Quantum Max Cut on a 4-regular graph with 9 vertices and 18 edges

On 9 qubits, hᵢⱼ = (1 − SWAPᵢⱼ)/2 projects on a singlet. Bound the top eigenvalue λ of Σ hᵢⱼ over the 18 edges 1–2, 1–3, 1–4, 1–9, 2–3, 2–4, 2–7, 3–4, 3–5, 4–5, 5–6, 5–8, 6–7, 6–8, 6–9, 7–8, 7–9, 8–9.

Bounds are rounded outwards (lower ones down, upper ones up). Percentages come from the printed bounds, and the share of λ that the matching achieves is rounded down.

Any state's score bounds λ from below. A maximum cut, {1,2,5,8,9} | {3,4,6,7}, misses 1–2, 1–9, 3–4, 5–8, 6–7, 8–9, and scores 12/2 as a product state. Singlets on the matching 1–9, 2–4, 5–8, 6–7 leave 1/4 on the other edges, and score 4 + 14/4 = 7.5.

From above, a star of d edges has Σh ≤ (d+1)/2, so the positive parts of 2⟨h⟩ − 1 form a fractional matching. Its dual, yᵢ + yⱼ ≥ 1 with y = 1/2 on every vertex, gives λ ≤ (18 + 4.5)/2 = 11.25.

Squares of Hermitian operators are nonnegative, and expand by h² = h and {hᵢⱼ, hᵢₖ} = (hᵢⱼ + hᵢₖ − hⱼₖ)/2. Images are under the 16 symmetries generated by (3 4), (1 2)(7 9), (6 8) and (1 7)(2 9)(3 6)(4 8).
  (8 − 3h₁₂ − 4(h₁₃ + h₁₄ + h₁₉))² = 64 − 21h₁₂ − 26(h₁₃ + h₁₄ + h₁₉) − 6(h₂₃ + h₂₄ + h₂₉) − 8(h₃₄ + h₃₉ + h₄₉), weight 5, 4 images
  (2 − (h₁₃ + h₂₃ + h₃₄ + h₃₅))² = 4 − 1.5(h₁₃ + h₂₃ + h₃₄ + h₃₅) − 0.5(h₁₂ + h₁₄ + h₁₅ + h₂₄ + h₂₅ + h₄₅), weight 50, 4 images
  (5 − 2(h₃₅ + h₄₅ + h₅₆ + h₅₈))² = 25 − 10(h₃₅ + h₄₅ + h₅₆ + h₅₈) − 2(h₃₄ + h₃₆ + h₃₈ + h₄₆ + h₄₈ + h₆₈), weight 16
The weighted sum is ≥ 0, with constant 4×5×64 + 4×50×4 + 16×25 = 2480. Dropping non-edges, each coefficient of −h should reach 260:
  1–2, 7–9: 2×5×21 + 2×50×0.5 = 260
  8 edges like 1–3: 5×26 + 5×6 + 50×1.5 + 50×0.5 = 260
  1–9, 2–7: 2×5×26 = 260
  3–4, 6–8: 2×5×8 + 2×50×1.5 + 16×2 = 262
  3–5, 4–5, 5–6, 5–8: 50×1.5 + 50×0.5 + 16×10 = 260
So λ ≤ 2480/260 < 9.5385.

Diagonalization certifies 8.2481 ≤ λ ≤ 8.2482. Measured from the lower end, the stars are 36% off and these squares 16%. At level k of a hierarchy, a semidefinite program finds the best sum of squares of degree-k polynomials in Paulis or swaps:
  Pauli level 1 (9 moments): λ ≤ 10.5001, 27% off
  swap level 1 (62 moments): λ ≤ 8.8705, 7.5% off
  Pauli level 2 (62 moments): λ ≤ 8.6154, 4.5% off
  swap level 1 plus products of two edges (171 moments, 0.3 s): λ ≤ 8.2555, 0.090% off

Uncertified ⟨h⟩ at swap level 1 (in brackets, the top eigenstate), for one edge of each symmetry class: 0.37 (0.08) on 1–2, 0.51 (0.56) on 1–3, 0.62 (0.71) on 1–9, 0.31 (0.00) on 3–4, 0.54 (0.55) on 3–5. The relaxation puts 12.347 on the 36 pairs within {1…9}, where a total spin ≥ 1/2 allows (9 − 1)(9 + 3)/8 = 12. That constraint alone gives 8.7472, closing 20% of the gap.

Total spin 9/2 scores 0. For each lower total spin S, the top eigenvalue, and its bound from swap level 1 with ⟨hS²⟩ = S(S+1)⟨h⟩ imposed:
  S = 7/2, irrep [8,1], dimension 9 − 1 = 8: 3; bound 3.225
  S = 5/2, irrep [7,2], dimension 36 − 9 = 27: x/2 ≈ 5.789, where x³ − 26x² + 215x − 556 = 0; bound 5.951
  S = 3/2, irrep [6,3], dimension 84 − 36 = 48: 7.657; bound 7.799
  S = 1/2, irrep [5,4], dimension 126 − 84 = 42: 8.248; bound 8.727
Only S = 1/2 has a bound reaching λ.

By the printed squares alone, the matching achieves 7.5/9.5385 ≥ 78.6% of λ.